Spin conditions in density-matrix bounds: CrH₂, (8e, 8o)

The model geometry, chosen for the quintet, is C2v, with these bond lengths in Å: each Cr–H 1.63. Angle: H1–Cr–H2 109°. H is the Coulomb Hamiltonian of 8 electrons in the 8 natural orbitals of a CASSCF/cc-pVDZ solution, averaged equally over ⁵B₂ and ³B₂, with 9 inner orbitals (5 a₁, 2 b₁, 2 b₂) kept full. This finite model is defined by its integrals in double precision, and its lower bounds say nothing about the continuum.

Orbitals (C2v labels; main atomic weights):
1 (a₁): σ(Cr–H); H 1s 73%, Cr 4s 21%
2 (b₂): σ(Cr–H); H 1s 75%, Cr 3d 22%
3 (a₁), 4 (a₂), 5 (b₁), 6 (a₁): Cr 3d
7 (b₂): σ*(Cr–H); Cr 3d 59%, H 1s 24%, non-valence 17%
8 (a₁): σ*(Cr–H); Cr 4s 62%, H 1s 25%

The determinant Φ with occupations |22111100⟩ and unpaired spins up lies at −1044.4218 hartree. E is H's lowest quintet eigenvalue, in millihartree (mEh) from there, and −E will be called the correlation energy. How much does each way of imposing the spin tighten the lower bound, and can the bounds order the quintet and the triplet of this H?

Energy bounds are rounded outwards (lower ones down, upper ones up). The gaps and percentages that follow come from the printed numbers.

⟨H⟩ is linear in the one- and two-electron density matrices (the moments), so its minimum under conditions that every state obeys is a lower bound, here certified in interval arithmetic. The minimizing moments are called the optimum. With annihilators a, occupations n = a†a and their total N, ⟨B†B⟩ ≥ 0 for any linear combination B of monomials aa (D), a†a† (Q) or a†a (G). For aaa (T1) or a†aa (T2), the three-electron terms cancel in ⟨B†B + BB†⟩ ≥ 0. T2′ is ⟨B†B + CC†⟩ ≥ 0, where C is of type a†aa and B adds single annihilators to it.

Full CI (180 ⁵B₂ functions) gives a state Ψ with the leading weights |22111100⟩ 0.946, |11111111⟩ 0.014, |21111110⟩ 0.011, |20111120⟩ 0.0077, |12111101⟩ 0.0075, |20111102⟩ 0.0049 and occupations 1.967, 1.946, 0.998, 1.000, 1.000, 0.999, 0.046, 0.043. Ψ proves E ≤ −43.183 and is numerically exact, so a lower bound's gap to that is its own slack. The lowest singlet (¹A₂, led by |22110200⟩ 0.467, |22112000⟩ 0.295) is at most 91.5, the lowest triplet (³B₂, led by |22111100⟩ 0.557, |22211000⟩ 0.274) is at most 49.507, the lowest septet (⁷B₂, led by |21111110⟩ 0.691, |12111101⟩ 0.273) is at most 242.5 and the lowest nonet (⁹B₂, led by |11111111⟩ 1.00) is at most 554.2.

With only ⟨X(N − 8)⟩ = 0, for X = 1 or a†a, every spin is admitted. ⟨X(S_z − 2)⟩ = 0 admits every S ≥ 2. ⟨S²⟩ = 6 on spin-averaged moments admits mixtures, such as 3/5 triplet and 2/5 septet (3/5×2 + 2/5×12 = 6). Those trial states give 3/5×49.507 + 2/5×242.5 ≈ 126.7, which is above E, so this mixture does no harm. One can also fix ⟨S²⟩ together with any S_z of the quintet. In the top component, S_z = 2, which is Ψ's and has 6 ↑ and 2 ↓ electrons, ⟨S₋S₊⟩ = 6 − 2×3 = 0, so ⟨XS₊⟩ = 0 as well.

Lower bounds on E, with gaps over the correlation energy (– was not run):
imposed | moments | DQG | DQG+T1 | DQG+T1+T2′ | seconds | ⟨S²⟩ at DQG
no spin | 337 | −56.94 (32%) | −48.27 (12%) | −43.781 (1.4%) | 0.3/0.8/4.5 | 6.01
S², averaged | 337 | −56.93 (32%) | −46.76 (8.3%) | −43.775 (1.4%) | 0.3/0.9/4.6 | 6.00
S_z = 2 alone | 840 | −45.52 (5.4%) | −43.503 (0.74%) | – | 2.2/3.3 | 6.01
S², S_z = 0 | 840 | −55.68 (29%) | −46.61 (7.9%) | – | 1.9/2.9 | 6.00
S², S_z = 1 | 840 | −53.78 (25%) | −46.19 (7.0%) | – | 1.6/3.4 | 6.00
S², S_z = 2, S₊ | 840 | −45.30 (4.9%) | −43.487 (0.70%) | −43.199 (0.037%) | 1.9/2.3/14 | 6.00

The top component closes 85% of the averaged DQG gap. In a true quintet, the projection theorem gives that component's n↑, n↓ = n/2 ± 1/3 ⟨s·S⟩ for an orbital with occupation n and spin s. At the DQG optima (uncertified):
orbital | n↑, n↓ in Ψ | top component | averaged n | averaged ⟨s·S⟩ | implied n↑, n↓
1 | 0.985, 0.982 | 0.984, 0.978 | 1.951 | 0.020 | 0.982, 0.969
2 | 0.975, 0.972 | 0.974, 0.970 | 1.930 | −0.012 | 0.961, 0.969
3 | 0.996, 0.002 | 0.994, 0.003 | 1.001 | 1.477 | 0.993, 0.008
4 | 0.999, 0.001 | 0.998, 0.002 | 0.999 | 1.505 | 1.001, −0.002
5 | 0.999, 0.001 | 0.998, 0.002 | 1.000 | 1.503 | 1.001, −0.001
6 | 0.997, 0.002 | 0.997, 0.002 | 1.000 | 1.502 | 1.001, −0.001
7 | 0.026, 0.020 | 0.030, 0.023 | 0.064 | −0.001 | 0.032, 0.032
8 | 0.024, 0.019 | 0.025, 0.020 | 0.055 | 0.007 | 0.030, 0.025
No quintet has n₄↓ = −0.002.

With S_z = 2 alone, the DQG optimum breaks ⟨XS₊⟩ = 0 for X = a†₃↓a₃↑.
term of XS₊ | Ψ | that optimum
a†₁↑a†₃↓a₃↑a₁↓ | −0.002 | −0.002
a†₂↑a†₃↓a₃↑a₂↓ | −0.002 | −0.002
n₃↓ − n₃↑n₃↓ | 0.002 | 0.004
a†₃↓a†₄↑a₄↓a₃↑ | 0.001 | 0.003
a†₃↓a†₅↑a₅↓a₃↑ | 0.001 | 0.003
a†₃↓a†₆↑a₆↓a₃↑ | 0.002 | 0.003
a†₃↓a†₇↑a₇↓a₃↑ | −0.002 | −0.002
a†₃↓a†₈↑a₈↓a₃↑ | −0.002 | −0.002
sum | −0.002 (0 before rounding) | 0.005

Even in the top component, the DQG optimum violates T1, for example on orbitals 1, 2 [σ(Cr–H)] and 8 [σ*(Cr–H)]. Take B₁ = a₂↓a₁↓a₁↑ and B₂ = a₈↑a₂↓a₁↓ (braces are anticommutators).
rounded mean of | Ψ | DQG
{B₁†, B₁} = n₁↑n₁↓n₂↓ + (1−n₁↑)(1−n₁↓)(1−n₂↓) = 1 − n₁↑ − n₁↓ − n₂↓ + n₁↑n₁↓ + n₁↑n₂↓ + n₁↓n₂↓ | 0.9520 | 0.9498
{B₂†, B₂} = n₁↓n₂↓n₈↑ + (1−n₁↓)(1−n₂↓)(1−n₈↑) | 0.0047 | 0.0013
{B₁†, B₂} = [n₁↓n₂↓ − (1−n₁↓)(1−n₂↓)]a†₁↑a₈↑ = −(1 − n₁↓ − n₂↓)a†₁↑a₈↑ | −0.0474 | −0.0533
In the last column the cross term's size exceeds the Cauchy–Schwarz limit √(0.9498×0.0013) = 0.0351. For B = B₁ + 13B₂, ⟨B†B + BB†⟩ = 0.9498 + 169×0.0013 − 26×0.0533 = −0.2163, against 0.5139 in Ψ. Alone, this 2×2 block gives E ≥ −45.28, closing 0.9% of the gap.

There too, the DQG optimum violates T2, for example on orbitals 1 [σ(Cr–H)] and 4 [Cr 3d]. For B = a†₁↓a₄↓a₄↑, {B†, B} = (1−n₁↓)n₄↑n₄↓ + n₁↓(1−n₄↑)(1−n₄↓) = n₁↓ − n₁↓n₄↑ − n₁↓n₄↓ + n₄↑n₄↓ has the rounded mean 0.0000 in Ψ, but −0.0004 in that optimum. Alone, this inequality gains next to nothing.

With averaged moments, the DQG optimum violates T1, for example on orbitals 1, 2 [σ(Cr–H)] and 8 [σ*(Cr–H)]. For B = a₈↓a₂↑a₁↑, {B†, B} = n₁↑n₂↑n₈↓ + (1−n₁↑)(1−n₂↑)(1−n₈↓) = 1 − n₁↑ − n₂↑ − n₈↓ + n₁↑n₂↑ + n₁↑n₈↓ + n₂↑n₈↓ has the mean 0.002 in the averaged Ψ, but −0.006 in that optimum.

The triplet is bounded with averaged moments and ⟨S²⟩ = 2. With the top component's bounds and the two trial energies, that encloses its height above the quintet.
conditions | triplet ≥ | at least | at most
DQG | 2.6 | 2.6 − (−43.183) = 45.783 | 49.507 − (−45.30) = 94.807
DQG+T1 | 27.1 | 27.1 − (−43.183) = 70.283 | 49.507 − (−43.487) = 92.994
DQG+T1+T2′ | 41.24 | 41.24 − (−43.183) = 84.423 | 49.507 − (−43.199) = 92.706
DQG proves that the quintet is the lower of the two in these orbitals, and the last rung pins the splitting to a width of 8.283, or 8.9% of the trial energies' difference.